Ground-state bootstrap of an anharmonic well in a magnetic field

A spinless particle of unit mass and charge moves in ℝ³, with ħ = 1, in a uniform field B = 2 along z. H = ½(p − A)² + V, with A = ½B(−y, x, 0) and
  V = (x² − 1)² + 2y² + x²y² + (z − x/2)².
Bound the ground energy E₀ on both sides.

Bounds, including those on trial energies, are rounded outwards (lower ones down, upper ones up). Widths, growth factors and percentages come from the printed numbers, and keep two significant digits.

Expanded,
  H = 0.5p_x² + 0.5p_y² + 0.5p_z² − xp_y + yp_x + x⁴ + x²y² − 1.25x² − xz + 2.5y² + z² + 1.
Means are averaged over the symmetries y → −y with complex conjugation; (x, y, z) → (−x, −y, −z). The equations of motion are
  i[H, x] = p_x + y
  i[H, y] = p_y − x
  i[H, z] = p_z
  i[H, p_x] = p_y − 4x³ − 2xy² + 2.5x + z
  i[H, p_y] = −p_x − 2x²y − 5y
  i[H, p_z] = x − 2z
and stationarity gives
  O = xy: ⟨xp_y⟩ + ⟨yp_x⟩ − ⟨x²⟩ + ⟨y²⟩ = 0
  O = xp_x: ⟨p_x²⟩ + ⟨xp_y⟩ + ⟨yp_x⟩ − 4⟨x⁴⟩ − 2⟨x²y²⟩ + 2.5⟨x²⟩ + ⟨xz⟩ = 0
  O = yp_y: ⟨p_y²⟩ − ⟨xp_y⟩ − ⟨yp_x⟩ − 2⟨x²y²⟩ − 5⟨y²⟩ = 0
  O = zp_z: ⟨p_z²⟩ + ⟨xz⟩ − 2⟨z²⟩ = 0
No operator lowers the ground energy, so ⟨O†[H, O]⟩ ≥ 0:
  O = x − iy: −⟨xp_y⟩ + ⟨yp_x⟩ + ⟨x²⟩ + ⟨y²⟩ + 1 ≥ 0
  O = p_x + ip_y: −⟨p_x²⟩ − ⟨p_y²⟩ + 4⟨x³p_y⟩ − 2⟨x²yp_x⟩ + 2⟨xy²p_y⟩ − 2.5⟨xp_y⟩ − 5⟨yp_x⟩ − ⟨zp_y⟩ + 7⟨x²⟩ + ⟨y²⟩ + 1.25 ≥ 0
  O = p_x − ip_y: ⟨p_x²⟩ + ⟨p_y²⟩ − 4⟨x³p_y⟩ + 2⟨x²yp_x⟩ − 2⟨xy²p_y⟩ + 2.5⟨xp_y⟩ + 5⟨yp_x⟩ + ⟨zp_y⟩ + 7⟨x²⟩ + ⟨y²⟩ + 1.25 ≥ 0
  O = p_x − ix: −⟨p_x²⟩ + ⟨xp_y⟩ − ⟨yp_x⟩ − 4⟨x⁴⟩ − 2⟨x²y²⟩ + 8.5⟨x²⟩ + ⟨xz⟩ + ⟨y²⟩ − 0.75 ≥ 0
  O = p_z − iz: −⟨p_z²⟩ + ⟨xz⟩ − 2⟨z²⟩ + 1.5 ≥ 0
Products of x and p are Weyl-ordered.

The lowest Landau level and V ≥ 0 give E₀ ≥ 1. With mixed moments, H equals 2.16 + x²y² + Σ v†Gv, where the positive pivots of G's Gaussian elimination show that it is a sum of squares:
  v = (x², 1), G = [1, −1.0345; −1.0345, 1.126], pivots ≈ 1.0, 0.056
    v†Gv = x⁴ − 2.069x² + 1.126
  v = (ip_z, p_y, ip_x, z, iy, x), G = [0.5, −0.042, 0, 0.667, 0, −0.24; −0.042, 0.5, −0.311, 0, −1.08, −0.5; 0, −0.311, 0.5, −0.198, 0.5, 0.539; 0.667, 0, −0.198, 1, −0.028, −0.5; 0, −1.08, 0.5, −0.028, 2.5, 1.01; −0.24, −0.5, 0.539, −0.5, 1.01, 0.819], pivots ≈ 0.50, 0.50, 0.31, 0.017, 0.048, 0.0067
    v†Gv = 0.5p_x² + 0.5p_y² + 0.5p_z² − xp_y + yp_x + 0.819x² − xz + 2.5y² + z² − 2.286
So E₀ ≥ 2.16.

By themselves, squares O†O with O above weight 2 add nothing, since their leading terms can't cancel. They count in the rows that impose both ⟨O†O⟩ ≥ 0 and ⟨O†[H, O]⟩ ≥ 0. The weights are 1 for x and y and 2 for z and each momentum. The table has the least and greatest ⟨H⟩ that the constraints allow, for all O up to a weight, from exactly checked semidefinite duals. The width between them is relative to E₀ − min V ≈ 3.03.

constraints | free moments | lower | upper | width | seconds
squares only | 15 | 2.23 | none | — | 0.07
both, weight 2 | 10 | 2.23 | 3.28 | 0.35 | 0.1
both, weight 3 | 34 | 3.006 | 3.19 | 0.061 | 0.3
both, weight 4 | 64 | 3.03305 | 3.03362 | 1.9×10⁻⁴ | 2
both, weight 5 | 146 | 3.03315857 | 3.0331608 | 7.4×10⁻⁷ | 26

A trial state with 24 oscillator states a mode gives E₀ ≤ 3.03315920. With constraints left out at weight 4, each bound's distance from the opposite end of the best interval, [3.03315857, 3.03315920], grows by the factor in brackets:

restriction | lower | upper
momenta appear in no product | 2.985 (×440) | 3.21 (×380)
no product of two momenta | 3.0320 (×11) | 3.085 (×110)
no O above weight 2 mixes variables | 3.011 (×200) | 3.14 (×230)
⟨O†[H, O]⟩ ≥ 0 only to weight 3, stationarity kept | 3.006 (×250) | 3.19 (×340)
⟨O†O⟩ only to weight 3 | 3.03231 (×7.8) | 3.088 (×120)

With ⟨H⟩ at most the trial state's energy, the constraints bound other means, beside uncertified values.

mean of | certified at weight 4 | an optimum with squares only
L = xp_y − yp_x | [0.1642, 0.1655] | 0.60
x² + y² | [0.69014, 0.69109] | 1.23
x² − y² | [0.3104, 0.3115] | 0.84
(x² + y²)² | [0.8605, 0.8622] | not fixed

The trial states (x + iy)ᵐ exp(−(x² + y²)/4v − z²/1.4) have energies
  m = 0: 0.25/v + 239/140 + 1.25v + 4v² ≤ 3.263 at v = 0.27
  m = 1: 0.5/v + 99/140 + 2.5v + 12v² ≤ 4.082 at v = 0.24
At B = 0, weight 4 and a trial state put the ground energy in [2.75194, 2.75211], so the diamagnetic shift is in [0.281048, 0.281220]. Keeping the zero-field state adds B²⟨x² + y²⟩/8 ≈ 0.3707, which is 32% above the shift's upper bound. In other fields, at weight 4:

B | E₀ | ⟨xp_y − yp_x⟩
1 | [2.82592, 2.82646] | [0.0720, 0.0730]
3 | [3.3388, 3.3400] | [0.2981, 0.3017]
4 | [3.7072, 3.7114] | [0.498, 0.517]